Building Bazley's bound for ¹A₁, ³A₁ and ³B₂ in LiHeH₂⁵⁺ (60° rhombus, R = 1.25 bohr)

Two electrons move in the continuum around fixed nuclei: H(1), Li, H(2) and He go round a rhombus of side R, whose angle at H(1) is 60°, where R = 1.25. In atomic units Ĥ = h₁ + h₂ + 1/r₁₂, with h = −∇²/2 − 1/r_H(1) − 3/r_Li − 1/r_H(2) − 2/r_He. Energies omit the nuclear repulsion, 2·2/1.25 + 2·3/1.25 + 6/1.25 + 1/2.165 ≈ 13.262. The point group is C2v, with H(1) at (0, 1.08, −0.09), Li at (0, 0, 0.54), H(2) at (0, −1.08, −0.09) and He at (0, 0, −0.71). In each of the sectors ¹A₁ (totally symmetric), ³A₁ and ³B₂ (transforming like y), the levels are E₀ ≤ E₁ ≤ …, with each multiplet counted once. Which configurations carry the lower bound on E₀?

Bounds are rounded outwards (lower ones down, upper ones up). Gaps and percentages come from the printed numbers.

The states of h below −1.17 are counted by the eigenvalues above 1 of its Birman–Schwinger kernel. Expanding that in 2024 Sturmians, with a bound on the rest, shows that eigenvalue number 30 is at most 0.969, so there are only 29: 12×a₁ + 7×b₂ + 7×b₁ + 3×a₂. Gaussian orbitals |i⟩ approximate those, and 4×a₁ + 2×b₂ + a₂ + 2×b₁ more, marked °, allow for correlation. Bounds on their residuals prove h ≥ Σ eᵢ|i⟩⟨i| − 1.17(1 − P), where P projects on all 38. These are the main ones used below, with their radius about the centre of charge, their mean inverse distance from each kind of centre (which shows where they sit) and their e:

orbital | √⟨r²⟩ | ⟨1/r_H(1)⟩ | ⟨1/r_Li⟩ | ⟨1/r_He⟩ | e
1a₁ | 0.727 | 0.84 | 2.81 | 0.95 | −7.840
2a₁ | 0.959 | 0.82 | 1.20 | 2.05 | −5.632
1b₂ | 1.22 | 1.10 | 0.93 | 0.84 | −4.411
3a₁ | 1.5 | 0.94 | 0.89 | 0.82 | −3.434
4a₁ | 1.6 | 0.66 | 0.89 | 0.82 | −3.004
2b₂ | 1.7 | 0.68 | 0.74 | 0.71 | −2.676
5a₁ | 2.0 | 0.56 | 0.70 | 0.71 | −2.523
3b₂ | 2.5 | 0.55 | 0.53 | 0.49 | −2.150
7a₁ | 3.1 | 0.43 | 0.48 | 0.40 | −1.772
11a₁ | 3.6 | 0.35 | 0.40 | 0.39 | −1.437
7b₂ | 4.2 | 0.33 | 0.33 | 0.31 | −1.278
13a₁° | 2.1 | 0.76 | 1.31 | 0.89 | −0.911
14a₁° | 2.1 | 0.77 | 1.10 | 1.29 | −0.741
8b₂° | 1.9 | 1.12 | 1.03 | 0.84 | −0.671
16a₁° | 2.0 | 0.71 | 2.12 | 1.08 | −0.349

Without repulsion a configuration has its bare energy, the sum of its e. A state with an electron outside P is only known to lie above −7.840 − 1.17 = −9.010, a ceiling on every bound from these orbitals. Bazley's projection restores part of the repulsion: by Cauchy–Schwarz, 1/r₁₂ is at least the operator that is (Q r₁₂ Q)⁻¹ on a set Q of configurations and 0 elsewhere, so that replacement lowers every level. A bound is set either by an eigenvalue of the matrix inside Q or by something left outside. Q starts from the lowest configuration. Each later step adds the lowest one outside if that holds the bound down, and otherwise the one that gains most at that step. The first few give a certificate: with their bare energies D on a diagonal and a rounded matrix M ≥ Q r₁₂ Q, completing squares in D + M⁻¹ − x leaves as many negative ones as there are eigenvalues below x. That is done with the exact M⁻¹ and shown rounded, without terms under 0.0005, and rounding M and x can leave it a little below the table's row for the same configurations. The conclusions use each table's last row, and not these short certificates.

¹A₁ has 16·17/2 (a₁⊗a₁) + 9·10/2 (b₂⊗b₂) + 9·10/2 (b₁⊗b₁) + 4·5/2 (a₂⊗a₂) = 236 configurations. From above, 256 correlated Gaussians give −14.0976, which leaves 1.5824 to recover from bare (1a₁)².

added to Q | its bare energy | bound set by | E₀ ≥ | recovered
(1a₁)² | −7.840 − 7.840 = −15.680 | Q's matrix | −14.403 | 80.7%
1a₁ 2a₁ | −7.840 − 5.632 = −13.472 | Q's matrix | −14.373 | 82.6%
1a₁ 3a₁ | −7.840 − 3.434 = −11.274 | Q's matrix | −14.349 | 84.1%
(2a₁)² | −5.632 − 5.632 = −11.264 | Q's matrix | −14.334 | 85.1%
1a₁ 13a₁° | −7.840 − 0.911 = −8.751 | Q's matrix | −14.325 | 85.6%
1a₁ 7a₁ | −7.840 − 1.772 = −9.612 | Q's matrix | −14.313 | 86.4%
1a₁ 16a₁° | −7.840 − 0.349 = −8.189 | Q's matrix | −14.302 | 87.1%
all 236 |  | Q's matrix | −14.203 | 93.3%

For the first three, with x = −14.351:

rows of M | rows of M⁻¹, to four decimals | diagonal of D + M⁻¹ − x
0.784  −0.200  −0.164 | 1.3682  0.2450  0.1442 | 0.0392
−0.200  1.118  −0.002 | 0.2450  0.9383  0.0270 | 1.8173
−0.164  −0.002  1.559 | 0.1442  0.0270  0.6566 | 3.7336

The quadratic form is about 3.734(v₃ + 0.039v₁ + 0.007v₂)² + 1.817(v₂ + 0.134v₁)² + 0.0009v₁². Outside Q nothing is below (2a₁)² at −11.264, so E₀ ≥ −14.351, against the table's −14.349.

³A₁ has 16·15/2 (a₁⊗a₁) + 9·8/2 (b₂⊗b₂) + 9·8/2 (b₁⊗b₁) + 4·3/2 (a₂⊗a₂) = 198 configurations. From above, 256 correlated Gaussians give −12.6543, which leaves 0.8177 to recover from bare 1a₁ 2a₁.

added to Q | its bare energy | bound set by | E₀ ≥ | recovered
1a₁ 2a₁ | −7.840 − 5.632 = −13.472 | Q's matrix | −12.736 | 90.0%
2a₁ 4a₁ | −5.632 − 3.004 = −8.636 | Q's matrix | −12.723 | 91.6%
1a₁ 5a₁ | −7.840 − 2.523 = −10.363 | Q's matrix | −12.715 | 92.6%
1a₁ 16a₁° | −7.840 − 0.349 = −8.189 | Q's matrix | −12.710 | 93.2%
1a₁ 4a₁ | −7.840 − 3.004 = −10.844 | Q's matrix | −12.706 | 93.7%
1a₁ 11a₁ | −7.840 − 1.437 = −9.277 | Q's matrix | −12.703 | 94.0%
2a₁ 14a₁° | −5.632 − 0.741 = −6.373 | Q's matrix | −12.700 | 94.4%
all 198 |  | Q's matrix | −12.672 | 97.8%

For the first three, with x = −12.716:

rows of M | rows of M⁻¹, to four decimals | diagonal of D + M⁻¹ − x
1.360  −0.232  −0.202 | 0.7602  0.0878  0.0671 | 0.0042
−0.232  1.898  0.144 | 0.0878  0.5398  −0.0286 | 4.6198
−0.202  0.144  2.099 | 0.0671  −0.0286  0.4848 | 2.8378

The quadratic form is about 4.620(v₂ + 0.019v₁ − 0.006v₃)² + 2.838(v₃ + 0.024v₁)² + 0.0010v₁². Outside Q nothing is below 1a₁ 3a₁ at −11.274, so E₀ ≥ −12.716, against the table's −12.715.

³B₂ has 16·9 (a₁⊗b₂) + 9·4 (b₁⊗a₂) = 180 configurations. From above, 256 correlated Gaussians give −11.4420, which leaves 0.8090 to recover from bare 1a₁ 1b₂.

added to Q | its bare energy | bound set by | E₀ ≥ | recovered
1a₁ 1b₂ | −7.840 − 4.411 = −12.251 | Q's matrix | −11.534 | 88.6%
1a₁ 3b₂ | −7.840 − 2.150 = −9.990 | Q's matrix | −11.521 | 90.2%
1b₂ 3a₁ | −4.411 − 3.434 = −7.845 | Q's matrix | −11.510 | 91.6%
2a₁ 2b₂ | −5.632 − 2.676 = −8.308 | Q's matrix | −11.506 | 92.1%
1a₁ 2b₂ | −7.840 − 2.676 = −10.516 | Q's matrix | −11.503 | 92.5%
1a₁ 7b₂ | −7.840 − 1.278 = −9.118 | Q's matrix | −11.500 | 92.8%
1a₁ 8b₂° | −7.840 − 0.671 = −8.511 | Q's matrix | −11.497 | 93.2%
all 180 |  | Q's matrix | −11.470 | 96.5%

For the first three, with x = −11.511:

rows of M | rows of M⁻¹, to four decimals | diagonal of D + M⁻¹ − x
1.395  −0.273  −0.230 | 0.7454  0.0819  0.0761 | 0.0054
−0.273  2.413  0.077 | 0.0819  0.4239  −0.0064 | 1.9449
−0.230  0.077  2.170 | 0.0761  −0.0064  0.4691 | 4.1351

The quadratic form is about 4.135(v₃ + 0.018v₁ − 0.002v₂)² + 1.945(v₂ + 0.042v₁)² + 0.0006v₁². Outside Q nothing is below 1a₁ 2b₂ at −10.516, so E₀ ≥ −11.511, against the table's −11.510.

Taking out of the full Q every configuration with an orbital of one symmetry lowers the bounds by:

orbitals | ¹A₁ | ³A₁ | ³B₂
a₁ | 1.477 (to bare (1a₁)²) | 0.800 (to bare 1a₁ 2a₁) | 0.781 (to bare 1a₁ 1b₂)
b₂ | 0.017 | 0.002 | 0.781 (to bare 1a₁ 1b₂)
b₁ | 0.018 | 0.002 | 0.004
a₂ | under 0.001 | under 0.001 | 0.004

The full bounds took 39 s. In the vector that attains each (uncertified), the slack comes from the projected repulsion and from replacing h by e. Those two parts reach from the unrounded bound up to that vector's own true energy, and so need not add up to the gap to the Gaussians' upper bound. That gap is also given relative to the ionization energy (the ion's ground energy, from a separate trial function, less this level's upper bound: −7.836 + 14.097 = 6.261 for ¹A₁, −7.836 + 12.654 = 4.818 for ³A₁, −7.836 + 11.442 = 3.606 for ³B₂).

sector | leading weights | true − projected repulsion | ⟨h₁ + h₂⟩ − bare | gap
¹A₁ | (1a₁)² 0.965, 1a₁ 2a₁ 0.025, 1a₁ 3a₁ 0.0032 | 1.4807 − 1.3716 = 0.1091 | 0.0109 | 0.1054 (1.7%)
³A₁ | 1a₁ 2a₁ 0.996, 1a₁ 5a₁ 0.0010, 1a₁ 4a₁ 0.00088 | 0.7970 − 0.7861 = 0.0109 | 0.0073 | 0.0177 (0.37%)
³B₂ | 1a₁ 1b₂ 0.992, 1a₁ 3b₂ 0.0030, 1a₁ 2b₂ 0.0021 | 0.7817 − 0.7618 = 0.0199 | 0.0106 | 0.0280 (0.78%)